Order of two Bloch levels at P in a body-centred cubic lattice with space group Im3̄m

A particle in the infinite continuum has H = −∇² + V, with

V = −0.3 C₁ + 0.2 C₂
C₁ = cos(x + y) + cos(x − y) + cyclic
C₂ = cos 2x + cos 2y + cos 2z

Lengths are in units of a/2π and energies of (2πħ/a)²/2m, for a cube of side a. Reciprocal vectors G = (h, j, l) have integer entries with h + j + l even, and |G|² = h² + j² + l².

At Bloch vectors ±k, with k = (1/2, 1/2, 1/2), sector A is even under (x, y, z) → (−x, y, z), (x, z, y) and (z, y, x). Sector B is even under (x, −z, −y) and (x, y, −z), and odd under (−x, y, z). Bound their lowest levels, E_A and E_B, and Δ = E_B − E_A. “+ cyclic” adds the two images, under x → y → z → x, of all the terms before it in its sum.

Bounds are rounded outwards (lower ones down, upper ones up). Percentages, and bounds on Δ for this V, come from the printed numbers.

Term by term V ≥ −(0.3×6 + 0.2×3) = −2.4, and subdividing the cell proves V ≥ v = −1.21.

Sector A has symmetrized waves of kinetic energy 0.75, 2.75, 4.75, …, of which seven are needed.

function | kinetic energy t | mean square
f₁ = cos(x/2) cos(y/2) cos(z/2) | 0.75 | 1/8
f₂ = cos(3x/2) cos(y/2) cos(z/2) + cyclic | 2.75 | 3/8
f₃ = cos(3x/2) cos(3y/2) cos(z/2) + cyclic | 4.75 | 3/8
f₄ = cos(5x/2) cos(y/2) cos(z/2) + cyclic | 6.75 | 3/8
f₅ = cos(3x/2) cos(3y/2) cos(3z/2) | 6.75 | 1/8
f₆ = cos(5x/2) cos(3y/2) cos(z/2) + cos(5x/2) cos(y/2) cos(3z/2) + cyclic | 8.75 | 3/4
f₇ = cos(7x/2) cos(y/2) cos(z/2) + cyclic | 12.75 | 3/8

C₁f₁ = (3/2) f₁ + f₂ + (1/2) f₃
C₂f₁ = (1/2) f₂ + (1/2) f₄
Vf₁ = −0.45 f₁ − 0.2 f₂ − 0.15 f₃ + 0.1 f₄
C₁f₂ = 3 f₁ + (3/2) f₂ + f₃ + f₄ + (3/2) f₅ + (1/2) f₆
C₂f₂ = (3/2) f₁ + f₃ + (1/2) f₆ + (1/2) f₇
Vf₂ = −0.6 f₁ − 0.45 f₂ − 0.1 f₃ − 0.3 f₄ − 0.45 f₅ − 0.05 f₆ + 0.1 f₇

So f₁ has energy θ = 0.75 − 0.45 = 0.3, and squared couplings (after normalization) w₂ = 0.2²×3 = 0.12, w₃ = 0.15²×3 = 0.0675 and w₄ = 0.1²×3 = 0.03. Orthogonal to f₁ and f₂, H ≥ t + v ≥ 4.75 − 1.21 = 3.54. So E = 0.216 is a lower bound if the Schur complement of H − E on f₁ and f₂ is nonnegative. Each other function lowers that by at most the product of its couplings over t + v − E, which leaves 1/8 × [[a, b], [b, c]], with
a = 0.084 − 0.0675/3.324 − 0.03/5.324 ≥ 0.058
c = 6.252 − 0.03/3.324 − 0.4725/5.324 − 0.015/7.324 − 0.03/11.324 ≥ 6.1495
|b| = |−0.6 − 0.045/3.324 + 0.09/5.324| ≤ 0.5967
As a > 0 and ac ≥ b², E_A ≥ 0.216. From above, f₁ + u f₂ has energy (0.3 − 1.2 u + 6.9 u²)/(1 + 3 u²), and u = 0.097 gives E_A ≤ 0.242.

Sector B starts at t = 0.75, 2.75, 2.75, …, of which eleven are needed.

function | t | mean square
g₁ = sin(x/2) cos(y/2) cos(z/2) | 0.75 | 1/8
g₂ = sin(3x/2) cos(y/2) cos(z/2) | 2.75 | 1/8
g₃ = sin(x/2) cos(3y/2) cos(z/2) + sin(x/2) cos(y/2) cos(3z/2) | 2.75 | 1/4
g₄ = sin(3x/2) cos(3y/2) cos(z/2) + sin(3x/2) cos(y/2) cos(3z/2) | 4.75 | 1/4
g₅ = sin(x/2) cos(3y/2) cos(3z/2) | 4.75 | 1/8
g₆ = sin(5x/2) cos(y/2) cos(z/2) | 6.75 | 1/8
g₇ = sin(3x/2) cos(3y/2) cos(3z/2) | 6.75 | 1/8
g₈ = sin(x/2) cos(5y/2) cos(z/2) + sin(x/2) cos(y/2) cos(5z/2) | 6.75 | 1/4
g₉ = sin(5x/2) cos(3y/2) cos(z/2) + sin(5x/2) cos(y/2) cos(3z/2) | 8.75 | 1/4
g₁₀ = sin(3x/2) cos(5y/2) cos(z/2) + sin(3x/2) cos(y/2) cos(5z/2) | 8.75 | 1/4
g₁₁ = sin(7x/2) cos(y/2) cos(z/2) | 12.75 | 1/8

C₁g₁ = −(1/2) g₁ + g₂ + (1/2) g₄ + (1/2) g₅
C₂g₁ = −(1/2) g₂ + (1/2) g₃ + (1/2) g₆ + (1/2) g₈
Vg₁ = 0.15 g₁ − 0.4 g₂ + 0.1 g₃ − 0.15 g₄ − 0.15 g₅ + 0.1 g₆ + 0.1 g₈
C₁g₂ = g₁ + (1/2) g₂ + (1/2) g₃ + (1/2) g₄ + g₆ + (1/2) g₇ + (1/2) g₉
C₂g₂ = −(1/2) g₁ + (1/2) g₄ + (1/2) g₁₀ + (1/2) g₁₁
Vg₂ = −0.4 g₁ − 0.15 g₂ − 0.15 g₃ − 0.05 g₄ − 0.3 g₆ − 0.15 g₇ − 0.15 g₉ + 0.1 g₁₀ + 0.1 g₁₁

Here θ = 0.75 + 0.15 = 0.9, and w₂ = 0.4² = 0.16, w₃ = 0.1²×2 = 0.02, w₄ = 0.15²×2 = 0.045, w₅ = 0.15² = 0.0225, w₆ = 0.1² = 0.01 and w₈ = 0.1²×2 = 0.02. Keeping g₁ and g₂, with E = 0.768 below 2.75 − 1.21:
a = 0.132 − 0.02/0.772 − 0.0675/2.772 − 0.03/4.772 ≥ 0.0754
c = 1.832 − 0.045/0.772 − 0.005/2.772 − 0.1125/4.772 − 0.065/6.772 − 0.01/10.772 ≥ 1.7378
|b| = |−0.4 + 0.03/0.772 − 0.015/2.772 + 0.03/4.772| ≤ 0.3603
As a > 0 and ac ≥ b², E_B ≥ 0.768. From above, g₁ + u g₂ has energy (0.9 − 0.8 u + 2.6 u²)/(1 + u²), and u = 0.22 gives E_B ≤ 0.811.

So far 0.526 ≤ Δ ≤ 0.595, which already puts A lower. Now let P project on a sector's n functions of least kinetic energy, listed above or not. Ritz's upper bound ignores the rest. Schur's lower bound keeps the couplings to them, but lowers V to −1.21 among them. Aronszajn's lowers W = V + 1.21 ≥ 0 to WP(PWP)⁻¹PW, and also bounds the second level, which Temple's inequality needs.

sector | n | Ritz (upper) | Schur | Aronszajn | Temple | (upper − best lower)/splitting | time
A | 1 | 0.30 | 0.18 | 0.19 | 0.15 | 20% | 9 ms
A | 3 | 0.2241 | 0.2218 | 0.2218 | 0.2180 | 0.41% | 10 ms
A | 7 | 0.222222 | 0.222157 | 0.222158 | 0.221861 | 0.011% | 10 ms
A | 16 | 0.22216291 | 0.22216286 | 0.22216286 | 0.22216248 | 8.9×10⁻⁶% | 12 ms
B | 1 | 0.90 | 0.66 | 0.69 | 0.46 | 37% | 4 ms
B | 3 | 0.807 | 0.775 | 0.776 | 0.744 | 5.5% | 4 ms
B | 8 | 0.78438 | 0.78360 | 0.78361 | 0.78095 | 0.14% | 3 ms
B | 22 | 0.78372038 | 0.78371963 | 0.78371964 | 0.78371254 | 0.00013% | 4 ms

Hence 0.56155673 ≤ Δ ≤ 0.56155752, and A is lower. Among all the levels at this k (uncertified), E_A is band 1 and E_B is shared by bands 2 to 4.

First-order perturbation theory gives Δ = 0.6. Second order gives 0.3 − 0.12/2 − 0.0675/4 − 0.03/6 ≈ 0.2181 for A, which is provably too low, by about 0.72% of |Δ|. For B it gives 0.9 − 0.18/2 − 0.0675/4 − 0.03/6 ≈ 0.7881, which is provably too high, by about 0.78% of |Δ|.

With λV in place of V, the two unrounded second-order sums predict Δ ≈ 0.6 λ − 0.03 λ².

λ | predicted | certified Δ
−1 | −0.630 | [−0.620, −0.619]
0.25 | 0.148 | [0.147, 0.148]
0.5 | 0.293 | [0.291, 0.292]
1 | 0.570 | [0.561, 0.562]
2 | 1.08 | [1.02, 1.03]
4 | 1.92 | [1.71, 1.72]